Hydrogen in a spherical cavity with a Neumann wall: Temple and Lehmann bounds

In atomic units, H = −½∇² − 1/r acts in the 3D continuum region r < 8, with ∂ψ/∂r = 0 at r = 8. Enclose E, the second level with ℓ = 2. Levels are counted within that sector.

Bounds, including intermediate ones, are rounded outwards (lower ones down, upper ones up). Gaps and percentages come from the printed numbers.

If E < ρ ≤ E₃, the third level, then (H − E)(H − ρ) ≥ 0. That gives Temple's E ≥ ⟨H⟩ − variance/(ρ − ⟨H⟩) whenever ⟨H⟩ < ρ. A polynomial with two nodes whose local energy Hψ/ψ is proved to exceed 0.599 shows that E₃ does too. Rounding down, take ρ = 0.59.

Put r = 8x and write the radial function as r² f(x). On 0 < x < 1,
  Hf = [−x f″ − 6f′ − 16f]/(128x).
The measure is x⁶ dx, and f needs f′(1) = −2f(1). The first three basis functions are
  f₁ = 3 − 2x,  Hf₁ = −(9/32)/x + 1/4
  f₂ = 4x − 3x²,  Hf₂ = −(3/16)/x − 11/64 + (3/8)x
  f₃ = 5x² − 4x³,  Hf₃ = −35/64 + (1/8)x + ½x²
i, j | ⟨fᵢ, fⱼ⟩ | ⟨fᵢ, Hfⱼ⟩ | ⟨Hfᵢ, Hfⱼ⟩
1, 1 | 29/126 | −1/64 | 47/35840
1, 2 | 19/90 | −73/5376 | 187/143360
2, 2 | 97/495 | −19/1680 | 29/20480
1, 3 | 32/165 | −137/11520 | 335/258048
2, 3 | 2/11 | −599/63360 | 1987/1290240
3, 3 | 73/429 | −47/6336 | 3719/2027520

The 2×2 secular equation 4243456ε² − 544000ε − 60995 = 0 has roots −0.071851 and 0.20005 (rounded up), so E ≤ 0.20005. Lehmann's vector, which maximizes the Temple bound, is near
  f = 19f₁ − 21f₂ = 57 − 122x + 63x²,
  Hf = −(45/32)/x + 535/64 − (63/8)x,
with ⟨H⟩ = 92169/460736 ≈ 0.2000 and variance 0.01481. Subtracting 0.01481/0.39 ≈ 0.0380 gives E ≥ 0.1620.
The 3×3 secular equation ε³ − 0.777284ε² + 0.0570518ε + 0.00853237 ≈ 0 has roots −0.072118, 0.17558 and 0.67383 (rounded up), so E ≤ 0.17558. Lehmann's vector is near
  f = 62f₁ − 104f₂ + 39f₃ = 186 − 540x + 507x² − 156x³,
  Hf = (33/16)/x + 771/64 − (273/8)x + (39/2)x²,
with ⟨H⟩ = 7673/43616 ≈ 0.1759217 and variance 2.093e-4. Subtracting 2.093e-4/0.4141 ≈ 0.0005054 gives E ≥ 0.175416.

More polynomials close the gap, which is given relative to Δ = E₃ − E ≈ 0.424:
functions | Ritz upper | Temple with Ritz's vector | Lehmann lower | gap/Δ | seconds
2 | 0.201 | 0.162 | 0.162 | 0.092 | 0.002
3 | 0.17558 | 0.17513 | 0.17543 | 3.5e-4 | 0.003
4 | 0.175529 | 0.175360 | 0.175430 | 2.3e-4 | 0.004
5 | 0.1754974 | 0.1754928 | 0.1754953 | 5.0e-6 | 0.005
7 | 0.1754968638 | 0.1754968594 | 0.1754968606 | 7.5e-9 | 0.008

At ρ = 0.59, raising the lower bound from 0.17543 to 0.1754968606 closes 45% of the 3-function gap.

Local-energy bounds on the same level as the outer wall moves:
outer wall's r | lower | upper
5.6 | 0.50873 | 0.50874
7.2 | 0.24725 | 0.24726
8 | 0.17549 | 0.17550
10.4 | 0.05918 | 0.05919